Cutting indolizine into fragments: lower bounds in the Hubbard model

The molecule is C₈H₇N, with the SMILES c1ccn2cccc2c1. Its nine heavy atoms, numbered in that order, have one π orbital each, and the 10 bonds are 1–2–…–9, 1–9 and 4–8. The Hamiltonian is H = −t Σ hᵢⱼ + Σ εᵢnᵢ + U Σ nᵢ↑nᵢ↓, where hᵢⱼ = Σσ (c†ᵢσ cⱼσ + h.c.) hops along a bond. Here t = 1 and U = 2, so energies are in units of t. The site energy εᵢ is −2.5 on nitrogen 4, and 0 elsewhere.

We bound E₀, the lowest energy of this finite lattice model with 10 π electrons, using interacting pieces of at most six atoms.

Bounds are rounded outwards (lower ones down, upper ones up), unless marked “about”. Gaps and percentages come from the printed numbers.

From above, the best determinant found gives −10.037 and a Lanczos vector of spin 0 over 15,876 determinants gives E₀ ≤ −10.603, with a hopping energy of −11.1. For a lower bound, put xᵢ = nᵢ − 1 and qᵢ = xᵢ²/2. Since Σxᵢ = 1, the on-site terms equal 2Σqᵢ − 2.5x₄ − 1.5, and any multiple μ(Σxᵢ − 1) can be subtracted. If H is cut into pieces, E₀ is at least the sum of their lowest eigenvalues, each taken over all electron numbers N and spins S (Anderson's bound).

Start with the bonds. Each term is shared equally among those of the 10 pieces that contain it. Here μ = 1.8, which leaves a constant of 0.3. Like pieces share a row.

piece | how many | N, S | energy ≥
−h₁₂ + q₁ + q₂ − 0.9(x₁ + x₂) | 5 | 2, 0 | −1.562
−h₃₄ + q₃ + (2/3)q₄ − 0.9x₃ − (43/30)x₄ | 2 | 3, 1/2 | −1.810
−h₄₈ + (2/3)(q₄ + q₈) − (43/30)x₄ − 0.6x₈ | 1 | 2, 0 | −1.816
−h₇₈ + q₇ + (2/3)q₈ − 0.9x₇ − 0.6x₈ | 2 | 2, 0 | −1.641

So E₀ ≥ 0.3 − 5×1.562 − 2×1.810 − 1.816 − 2×1.641 = −16.228. The pieces' ground states disagree: ⟨q₄⟩ is 0.239 in {4, 8} but 0.333 in {4, 5} (the trial state has 0.336). Moving a little of a term to the piece where it contributes the higher energy raises the sum.

The next table tunes the shares, then adds a free-electron piece that spans the whole graph (its minimum is −Σ|one-electron levels|), and then lets overlapping pieces trade terms Sᵢ·Sⱼ, xᵢxⱼ and longer hops that cancel in the sum. Each entry has its own tuned μ.

pieces | how many | atoms in each | equal | tuned | free piece | trades | gap/hopping energy | seconds
bonds | 10 | 2 | −16.197 | −15.976 | −12.739 | −12.739 | 19% | 1.6
stars (an atom and its neighbours) | 9 | 3–4 | −12.540 | −11.654 | −11.562 | −11.353 | 6.8% | 2.9
connected triples | 13 | 3 | −13.187 | −12.382 | −11.669 | −11.467 | 7.8% | 3.9
pentagons and hexagons | 2 | 5–6 | −11.346 | −11.289 | −11.053 | −10.935 | 3.0% | 3.6
connected sets of four | 19 | 4 | −12.755 | −11.403 | −11.322 | −10.954 | 3.2% | 14
bonds with all their neighbours | 10 | 4–6 | −12.324 | −11.310 | −11.276 | −10.834 | 2.1% | 17

For the bonds with all their neighbours, the three steps remove 59%, 2% and 26% of the equal shares' gap. Without the free piece, the tuned bonds do worse than simply dropping U, which gives about −15.77.

Here is a whole certificate on the pentagons and hexagons, with the shares from the column “trades” rounded. Here μ = 0.49, which leaves a constant of −1.01. A piece's slack is its mean in the trial state less its bound.

piece | copies | N, S | energy ≥ | slack
−0.99h₁₂ − 0.01(h₁₃ + h₂₉) − 0.13(h₁₄ + h₂₈) − 0.07h₁₈ − 1.01h₁₉ − 1.02h₂₃ − 0.15h₂₄ − 0.58h₃₄ + 0.09(h₃₈ + h₄₉) + 0.02h₃₉ − 0.23h₄₈ − 0.62h₈₉ + 2(q₁ + q₂ + q₃ + q₉) + 1.02q₄ + 1.07q₈ − 0.49x₁ − 0.48(x₂ + x₉) − 0.45x₃ − 0.89x₄ − 0.12x₈ − 0.11x₄x₈ + 0.18S₄·S₈ | 1 | 7, 1/2 | −3.829 | 0.119
−0.6h₄₅ − 0.24h₄₆ − 0.04h₄₇ − 0.01h₄₈ − 0.97h₅₆ − 0.02h₅₇ − 0.11(h₅₈ + h₆₈) − 0.99h₆₇ − 0.57h₇₈ + 0.98q₄ + 2(q₅ + q₆ + q₇) + 0.93q₈ − 0.65x₄ − 0.52x₅ − 0.51x₆ − 0.49x₇ − 0.17x₈ + 0.11x₄x₈ − 0.18S₄·S₈ | 1 | 6, 0 | −2.630 | 0.119
−0.01(h₁₂ + h₆₇) + 0.01(h₁₃ + h₁₉ + h₂₉) + 0.13(h₁₄ + h₂₈) + 0.07h₁₈ + 0.02(h₂₃ + h₅₇) + 0.15h₂₄ − 0.42h₃₄ − 0.09(h₃₈ + h₄₉) − 0.02h₃₉ − 0.4h₄₅ + 0.24h₄₆ + 0.04h₄₇ − 0.76h₄₈ − 0.03h₅₆ + 0.11(h₅₈ + h₆₈) − 0.43h₇₈ − 0.38h₈₉ − 0.01(x₂ + x₉) − 0.04x₃ − 1.45x₄ + 0.03x₅ + 0.02x₆ − 0.2x₈ | 1 | free | −3.491 | 0.119

So E₀ ≥ −1.01 − 3.829 − 2.630 − 3.491 = −10.960. The slacks add up to 0.357, which is this certificate's gap, and 33% of that lies in the piece on {1, 2, 3, 4, 8, 9}. The best entry in the table of all the cuts gives −10.834 ≤ E₀ ≤ −10.603.